Band bottom of a body-centred tetragonal array of quantum dots with space group I4/mmm

A particle in the infinite continuum has H = −∇²/(4π²) + V. The cell is spanned by perpendicular vectors of lengths 1, 1 and 0.8, with the extra translation (1/2, 1/2, 1/2). With centres in fractional coordinates, V = −8 in balls of radius 0.11 centred at (0, 0.3, 1/2), (0, 0.7, 1/2), (0.2, 1/2, 0) and (0.3, 0, 1/2); and V = 0 elsewhere. Bound its least energy E₀.

Bounds are rounded outwards (lower ones down, upper ones up), and each term in a sum's upper bound is rounded up. Percentage widths come from the printed numbers.

The balls fill f = 8×(4π/3)×0.11³/0.8 ≈ 0.0557528 of the cell. So ⟨V⟩ ≈ −0.44602, its variance is σ² ≈ 3.3692, and −8 ≤ E₀ ≤ −0.446. Wave vectors are listed in the reciprocal basis, so exp(2πi G·r) is periodic for integers G = (h, j, l) with h + j + l even, and |G|² = h² + j² + 1.5625l². The ground state is periodic, and every wave but the constant has kinetic energy t = |G|² ≥ 2. Temple's bound fails, since 2 − 8 doesn't exceed ⟨V⟩. Capping all those t at 2 lowers H to 2 + V minus 2 times the projector on the constant. So E is a lower bound if 2 + V − E is positive, with harmonic mean at least 2. At E = −6.146 that mean is 1/(0.0557528/0.146 + 0.9442472/8.146) ≈ 2.0089.

The Fourier coefficients are V(G) = V f F S, where F = 3(sin x − x cos x)/x³ at x = 2π|G| × radius, and S is the mean of exp(−2πi G·r) over the centres. Let w sum |V(G)|² over a set of equivalent G, so that by Parseval the w total σ². Off the constant, H ≥ t − 8, so by the Schur complement any E below −6 with Σ w/(t − 8 − E) ≤ ⟨V⟩ − E is a lower bound. Try E = −6.013, with F and w calculated from unrounded values:

G | count | t | x | F | S | w | w/(t − 1.987) ≤
(1, 1, 0) | 4 | 2 | 0.98 | 0.908 | −0.309 | 0.062602 | 4.8156
(1, 0, 1) | 8 | 2.5625 | 1.11 | 0.883 | −0.345 | 0.14806 | 0.2573
(2, 0, 0) | 4 | 4 | 1.38 | 0.822 | 0.095 | 0.00490 | 0.0025
(0, 0, 2) | 2 | 6.25 | 1.73 | 0.732 | 1 | 0.2129 | 0.0500
(2, 1, 1) | 16 | 6.5625 | 1.77 | 0.720 | 0.559 | 0.5151 | 0.1126
(2, 2, 0) | 4 | 8 | 1.95 | 0.666 | −0.809 | 0.2313 | 0.0385
(1, 1, 2) | 8 | 8.25 | 1.99 | 0.658 | −0.309 | 0.0657 | 0.0105
(3, 1, 0) | 8 | 10 | 2.19 | 0.597 | 0.25 | 0.0354 | 0.0045

The remaining 2.0932, or 62% of σ², has t ≥ 10.25 and adds at most 0.2534. The total, 5.5449, is under ⟨V⟩ − E ≥ 5.5669, so E₀ ≥ −6.013, which beats −6.146.

In real space, cut out a ball of radius 0.2 around each dot, with a free (Neumann) wall, which can only lower the energy. These don't overlap, and H ≥ 0 between them. At E = −2.074 the radial solution sin(qr)/r has q ≈ 15.2954, no node, and u′/u ≈ −10.807 at r = 0.11. The outer solution, with decay rate 9.049 and no slope at the wall, has the lower value −10.810 there. Joined, they make a positive u with Hu ≥ Eu, so E₀ ≥ −2.074, which is better than −6.013.

Now keep all waves below t = Λ, and write [g] for a function's matrix in them. Schur's bound subtracts ([V²] − [V]²)/(Λ − 8 − E) from [V]. Capping the kinetic energy at Λ replaces [V] by [1/(Λ + V − E)]⁻¹ − Λ + E, since a positive g is at least [1/g]⁻¹. Either way, E is a lower bound if t plus that matrix has no eigenvalue below E.

waves | Λ | Ritz (upper) | Schur | capped | width/(⟨V⟩ − E₀) | time
1 | 2 | −0.44 | −6.56 | −6.15 | 725% | 3 ms
17 | 6.25 | −0.53 | −4.22 | −3.02 | 316% | 4 ms
47 | 10 | −0.81 | −2.74 | −1.96 | 146% | 6 ms
167 | 22.25 | −1.12 | −1.48 | −1.39 | 34% | 30 ms
369 | 38.6 | −1.227 | −1.311 | −1.302 | 9.5% | 0.2 s
995 | 72 | −1.234 | −1.270 | −1.267 | 4.2% | 2.1 s

So −1.267 ≤ E₀ ≤ −1.234. The table's percentages take ⟨V⟩ − E₀ as 0.78798. From 167 waves on, the width falls about as Λ^−1.8. The Ritz state has kinetic energy 1.5, and 34% of its weight in the balls, which fill 5.6%.

Second-order perturbation theory has Σw/t ≈ 0.0313 + 0.0578 + 0.0012 + 0.0341 + 0.0785 + 0.0289 + 0.0080 + 0.0035, plus at most 0.2043. Its energy, in [−0.894, −0.689], is provably too high.

At other strengths:

V scaled by | ⟨V⟩ | capped, one wave | E₀ from 369 waves
−1 | 0.446 | 0.090 | [0.2450, 0.2536]
0.25 | −0.112 | −0.473 | [−0.1383, −0.1366]
1 | −0.446 | −6.146 | [−1.302, −1.227]
4 | −1.784 | −30.119 | [−20.1, −18.7]